Gap between bands 1 and 2 of a Dirac cone in a hexagonal superlattice with plane group p3m1

In the infinite plane, H = σ·p + U + mσz with p = −i∇ and

U = 0
m = 0.5 − 0.3 C₁ + 0.1 C₂
C₁ = cos x + cos y + cos(x − y)
C₂ = sin 2x − sin 2y − sin(2x − 2y)

The coordinates are the phases of the reciprocal basis vectors b₁ and b₂, the second anticlockwise of the first, and energies are in units of ħ|b₁| times the cone's velocity. Reciprocal vectors G = (h, j) have integer entries, and |G|² = h² + hj + j². Number the bands in order as …, −1, 1, …, continuing from the bare cones. Bound Δ = min E₂(k) − max E₁(k).

Bounds, including those on ‖W‖ and |k| below, are rounded outwards (lower ones down, upper ones up). Percentages and bounds on Δ come from the printed numbers.

Subdivision bounds the two entries of W = U + mσz: −0.41 ≤ 0.5 − 0.3 C₁ + 0.1 C₂ ≤ 1.21 and −1.21 ≤ −0.5 + 0.3 C₁ − 0.1 C₂ ≤ 0.41. So ‖W‖ ≤ 1.21.

H has no lowest level, so a truncated matrix A gives no bound by itself. In the window |E| < 1.2, and for |k| ≤ 0.578, an omitted wave keeps a margin d = |G| − 0.578 − 1.21 − 1.2. If every d is positive, the omitted block of H − E has an inverse between ±1/d, even while W is being switched on. So by the Schur complement, with N states kept, bands 1 and 2 lie between levels N/2 + 1 and N/2 + 2 of A − R and the same levels of A + R, where R = Σ W|p⟩⟨p|W/d over the omitted states. A bound counts only if it falls inside the window. Where a coarse search puts the edges:

states | least d | E₁ at K′, in A | certified | E₂ at K′, in A | certified
14 | (√3 − 0.578) − 2.41 ≈ −1.26 | 0.4847 | no bound | 0.8289 | no bound
38 | (√7 − 0.578) − 2.41 ≈ −0.34 | 0.4904 | no bound | 0.7970 | no bound
86 | (√13 − 0.578) − 2.41 ≈ 0.62 | 0.4912 | [0.4906, 0.4918] | 0.7986 | [0.7977, 0.7994]
170 | (√25 − 0.578) − 2.41 ≈ 2.01 | 0.49122 | [0.49122, 0.49123] | 0.79864 | [0.79863, 0.79864]

In A, E₁ is too low with 14 or 38 states, and E₂ is too low with 38 states and too high with 14 states. The lattice's symmetries, with the spin turned to match and time reversed for each reflection, leave 1/6 of the zone, a triangle with corners Γ = (0, 0), K′ = (2/3, −1/3) and K = (1/3, 1/3).

k | bare cones | E₁ | E₂
Γ | 0, 1.00 | [0.391, 0.392] | [0.958, 0.959]
(1/2, 0) | 0.50, 0.50 | [0.478, 0.479] | [0.805, 0.806]
K | 0.58, 0.58 | [0.489, 0.490] | [0.813, 0.814]
K′ | 0.58, 0.58 | [0.491, 0.492] | [0.798, 0.799]

A is affine in k. On a triangle, the top Ritz value of A + R in the centre's states up to band 1 is convex, and so greatest at a corner. Six triangles give E₁ ≤ 0.522:

corners | top Ritz value there
Γ, (1/3, −1/6), (1/6, 1/6) | 0.400, 0.453, 0.453
(1/6, 1/6), (1/3, −1/6), (1/3, 1/12) | 0.448, 0.454, 0.473
(1/6, 1/6), (1/3, 1/12), K | 0.457, 0.471, 0.522
(1/3, −1/6), (1/2, 0), (1/3, 1/12) | 0.460, 0.499, 0.470
(1/3, −1/6), K′, (1/2, 0) | 0.470, 0.518, 0.498
(1/3, 1/12), (1/2, 0), K | 0.476, 0.488, 0.514

For E₂, add to A − R a large multiple of the projector on the centre's states up to band 1. By its rank, the least eigenvalue is still at most the level that bounds E₂. That is concave, and so least at a corner. Six triangles give E₂ ≥ 0.771:

corners | least eigenvalue there
Γ, (1/3, −1/6), (1/6, 1/6) | 0.946, 0.844, 0.851
(1/6, 1/6), (1/3, −1/6), (1/3, 1/12) | 0.857, 0.844, 0.820
(1/6, 1/6), (1/3, 1/12), K | 0.848, 0.822, 0.782
(1/3, −1/6), (1/2, 0), (1/3, 1/12) | 0.838, 0.783, 0.823
(1/3, −1/6), K′, (1/2, 0) | 0.829, 0.771, 0.782
(1/3, 1/12), (1/2, 0), K | 0.816, 0.794, 0.788

Conversely, E₁ ≥ 0.49122 at K′ and E₂ ≤ 0.79864 there too, so Δ ≤ 0.30742. The slack is the distance to that, as a share of its size. Now bisect the worst cell repeatedly, each half keeping its parent's bound if that is better.

triangles | max E₁ ≤ | min E₂ ≥ | Δ ≥ | slack | time
6 + 6 | 0.522 | 0.771 | 0.249 | 19% | 0.7 s
24 + 24 | 0.4918 | 0.7978 | 0.3060 | 0.46% | 2.9 s
24 + 100 | 0.49174 | 0.79863 | 0.30689 | 0.17% | 7.9 s

So 0.30689 ≤ Δ ≤ 0.30742. Discarding the cells whose bounds rule them out puts the minimum within 0.0091 of K′, up to symmetry.